Ground-state positivity for a multi-spin Ising model in a transverse field on a graph of six sites and nine bonds

Each site has a spin ½ with Pauli matrices X, Y, Z, and a string is a product of these. Without a trial state, bound ⟨O⟩ from below in every ground state, for
  (a) H = 2Z₁Z₂Z₃ + 2Z₁Z₂Z₄ + 2Z₁Z₃Z₄ + 2Z₂Z₃Z₄ + 2Z₄Z₅Z₆ − X₁ − X₂ − X₃ − X₄ − X₅ − X₆
    O = X₆
  (b) H = Z₁Z₂Z₃ + Z₁Z₂Z₄ + Z₁Z₃Z₄ + Z₂Z₃Z₄ − 2Z₄Z₅Z₆ − 4X₁ − 4X₂ − 4X₃ − 2X₄ − X₅ − X₆
    O = X₃

Lower bounds are rounded down. Percentages come from the rounded numbers as printed.

(a) No operator A can lower a ground state's energy E₀, so ⟨A†[H, A]⟩ = ⟨A†(H − E₀)A⟩ ≥ 0. Write Re for the Hermitian part. Squares have nonnegative means in any state. Take
  A₁ = 7Z₆ − 3iY₆
    [H, A₁] = −12Z₄Z₅X₆ + 14iY₆ − 6Z₆
    Re(A₁†[H, A₁]) = −84 − 36Z₄Z₅Z₆ + 116X₆
  A₂ = 10Y₆ + 5iZ₆ + 9iZ₄Z₅X₆
    A₂†A₂ = 206 − 100X₆ + 180Z₄Z₅Z₆
Let W = 5Re(A₁†[H, A₁]) + A₂†A₂, and compare it with O term by term:
operator | coefficient in W | in 480·O
X₆ | 5·116 − 100 = 480 | 480
Z₄Z₅Z₆ | 5·(−36) + 180 = 0 | 0
1 | 5·(−84) + 206 = −214 | 0
So 480·O = W + 214. As ⟨W⟩ ≥ 0, ⟨O⟩ ≥ 107/240 ≥ 0.4458.

Numerically (uncertified) the mean is 0.713, of which the bound proves 63%.

(b) Take
  A₁ = 6Z₃ − 5iY₃
    [H, A₁] = −10Z₁Z₂X₃ − 10Z₁X₃Z₄ − 10Z₂X₃Z₄ + 48iY₃ − 40Z₃
    Re(A₁†[H, A₁]) = −480 − 50Z₁Z₂Z₃ − 50Z₁Z₃Z₄ − 50Z₂Z₃Z₄ + 488X₃
  A₂ = 5Z₃ − 4iY₃ + Z₁Z₂ + Z₁Z₄ + Z₂Z₄
    A₂†A₂ = 44 − 40X₃ + 10Z₁Z₂Z₃ + 10Z₁Z₃Z₄ + 10Z₂Z₃Z₄ + 2Z₂Z₄ + 2Z₁Z₄ + 2Z₁Z₂
Let W = Re(A₁†[H, A₁]) + 5A₂†A₂:
operator | in W | in 288·O
X₃ | 488 + 5·(−40) = 288 | 288
Z₁Z₂Z₃ | −50 + 5·10 = 0 | 0
Z₁Z₃Z₄ | −50 + 5·10 = 0 | 0
Z₂Z₃Z₄ | −50 + 5·10 = 0 | 0
Z₂Z₄ | 5·2 = 10 | 0
Z₁Z₄ | 5·2 = 10 | 0
Z₁Z₂ | 5·2 = 10 | 0
1 | −480 + 5·44 = −260 | 0
So 288·O = W + 260 − 10Z₂Z₄ − 10Z₁Z₄ − 10Z₁Z₂. As ⟨W⟩ ≥ 0 and no string's mean exceeds 1 in size, ⟨O⟩ ≥ (260 − 10 − 10 − 10)/288 = 115/144 ≥ 0.7986.

Numerically the mean is 0.985, of which the bound proves 81%.